A donor with mass ratio 5 in a magnetic field of 4, m = −1: finding a lower bound with a short, complete proof

An electron moves at distance r from a charge 1 fixed at the origin, and at distance ρ from the z axis. Its mass is 5 along z and 1 across, so throughout, the z terms of ∇² and of products of gradients are divided by 5. A magnetic field of strength 4 is parallel to z. In the symmetric gauge, and with spin left out, it adds 4²/8 times the squared distance from the axis, and 4/2 times the angular momentum about it. E is the lowest level with angular momentum −1 about the z axis. In the crystal's effective atomic units
  H = −∇²/2 + V, with V = −1/r − 2 + 2ρ².
A large variational calculation gives a computed E, which guides the searches but is not used in the proofs. The task is to prove a lower bound without a basis set, and to find an upper bound.

The configurations are 0 ≤ ρ ≤ r. The lowest state is unique and has no nodes beyond those that its symmetry forces, so it is χ times a function of r and ρ, where χ = x − iy. As ∇²χ = 0, ∇²(χf) = χΔf, where Δf = ∇²f + 2∇χ·∇f/χ. Then
  |∇r|² = 1/5 + 4ρ²/(5r²), |∇ρ|² = 1, ∇r·∇ρ = ρ/r, Δr = 4/r − 4ρ²/(5r³), Δρ = 3/ρ.

The local energy of φ = χ exp(−S) is
  W = Hφ/φ = V + ΔS/2 − |∇S|²/2.
For any state ψ of this form, integration by parts gives ⟨ψ|H − W|ψ⟩ = ∫|∇ψ − ψ∇φ/φ|²/2 ≥ 0, so E ≥ inf W (Barta's inequality). Here S must be finite inside the region. It may have cusps, but no kink across a surface, which would add a delta function to W. To be checked by hand, the proof must be short, so allow at most 25 terms in the numerator of W minus a constant, as one fraction in r and ρ. Limits are for ε → 0⁺. Proved bounds are rounded outwards, the window comes from the printed bounds, and its percentage is rounded up.

A beam search adds simple terms to S one at a time, within that limit, with constants sized from the variational calculation. At each step it keeps up to three forms of S, judged by their gap to the computed E and the length of the numerator, and in all it tries about 110. The steps below retrace the start of the winning form, and show in hindsight that all but the last fall short of the final bound. Each new term is compared with others that are picked afterwards, from those that do clearly worse, or from the best few of those that are too long for the search.

Start with S = αr, for which
  W = (2α − 1)/r − 2αρ²/(5r³) − α²/10 − 2 − 2α²ρ²/(5r²) + 2ρ².
A search over simple configurations finds one that bounds inf W from above.
  At r = 1/ε, ρ = 0 (far away, along the axis), W tends to W₁ = −α²/10 − 2.
So inf W ≤ W₁ = −2 − α²/10. Whatever the coefficients, that is at most −2.

Some candidates for a term βf, with all the coefficients optimized (computed):
  f | terms in the numerator | best β | inf W
  ρ²/r | 8 | 2.0 | −2.0
  ρ² | 6 | 0.85 | 0.7
  ρ²/(0.5 + r²) | 27 | no gain (meaning under about 1% of what is left to gain)
  ρ²/(r(2 + r)) | 22 | 9.3 | −2.0
  ln(2 + ρ) | 15 | 1.7 | −0.2
Another candidate within the limit, rρ²/(0.5 + r), does better at this step. But the winning form has f = ρ², for which Δf = 8, so that S = αr + βρ².
The winning form has one more term, ρ⁴/r³, which raises inf W to about 0.81 (computed). But no short proof is found beyond this step, so stop here.
This step's optimum has α ≈ 0.625 and β ≈ 0.845. To leave room to round the coefficients, aim for E ≥ 0.66. The best bound proved along the way is E ≥ 0.8, with S = 17r/15 + 4ρ²/5 − 2ρ⁴/(5r³), but its proof is not short enough to check by hand.

Round the coefficients to fractions one at a time, optimizing the rest again. Repeat with larger denominators, and keep the shortest proof found. With S = 13r/20 + 17ρ²/20,
  ∂S/∂r = 13/20
  ∂S/∂ρ = 17ρ/10
  ΔS = 13/(5r) − 13ρ²/(25r³) + 34/5
Multiply W − 0.66 by D = 4000r³, which is positive, one part at a time:
  D(V − 0.66) = −4000r² − 10640r³ + 8000r³ρ²
  DΔS/2 = 5200r² − 1040ρ² + 13600r³
  D|∇S|²/2 = 169r(r² + 4ρ²) + 4420r²ρ² + 5780r³ρ²
    = 169r³ + 676rρ² + 4420r²ρ² + 5780r³ρ²
  N = D(W − 0.66) = 1200r² − 1040ρ² + 2791r³ − 676rρ² − 4420r²ρ² + 2220r³ρ²
W is lowest near r = 1, ρ = 1, so try simple squares, including some that are small there, along with factors that can't be negative in any configuration, and choose among them by linear programming:
  N = 2000rρ²(1 − r)² + 5ρ²(5 − 4r)² + 17rρ²(6 − 5r)²/2 + (1165 + 2782r)(r² − ρ²) + 35r² + 9r³ + 10r²ρ² + 15r³ρ²/2
In the final forms, every term is a product of squares and of factors that are nonnegative in the allowed ranges, so W ≥ 0.66 everywhere, and E ≥ 0.66.

For an upper bound, try ψ = χP exp(−S), with S = αr and P a polynomial. With the parameters optimized (computed), a constant polynomial gives 1.294.
For one more term in it, eight candidates are tried. The best, and a few of those that do clearly worse, would give:
  r² − ρ²: 1.290
  r³: 1.027
  r⁴: 1.113
  r²: 1.020
Keep r².

Take S = 13r/3 and P = 1 + 10r². By the variational principle E ≤ ⟨WP² + |∇P|²/2⟩/⟨P²⟩, where ⟨X⟩ is the mean of X with weight |χ|² exp(−2S). Here
  W = V + ΔS/2 − |∇S|²/2 = 23/(3r) − 26ρ²/(15r³) − 349/90 − 338ρ²/(45r²) + 2ρ²
  P² = 1 + 20r² + 100r⁴
  |∇P|²/2 = 40r² + 160ρ²
Averaged over directions with weight |χ|², ρ² → 4r²/5. The radial integral has the weight r⁴, with r from 0 to ∞. Every integrand is then a polynomial times an exponential, and ∫rⁿ exp(−kr) = n!/kⁿ⁺¹. This gives ⟨1/r⟩ = 13/6, ⟨ρ²/r³⟩ = 26/15, ⟨ρ²/r²⟩ = 4/5, ⟨r⟩ = 15/26, ⟨ρ²/r⟩ = 6/13, ⟨r²⟩ = 135/338, ⟨ρ²⟩ = 54/169, ⟨r³⟩ ≈ 0.3226, ⟨rρ²⟩ = 567/2197, ⟨r⁴⟩ ≈ 0.2978, ⟨r²ρ²⟩ ≈ 0.2382 and ⟨r⁴ρ²⟩ ≈ 0.2854.
With the exact means, ⟨P²⟩ ≈ 38.767 and ⟨WP² + |∇P|²/2⟩ ≈ 39.747, which proves E ≤ 1.026.

Together, 0.66 ≤ E ≤ 1.026, a window of 0.366. The continuum for this symmetry starts at 2, so the state is bound, and the window is at most 38% of its binding energy.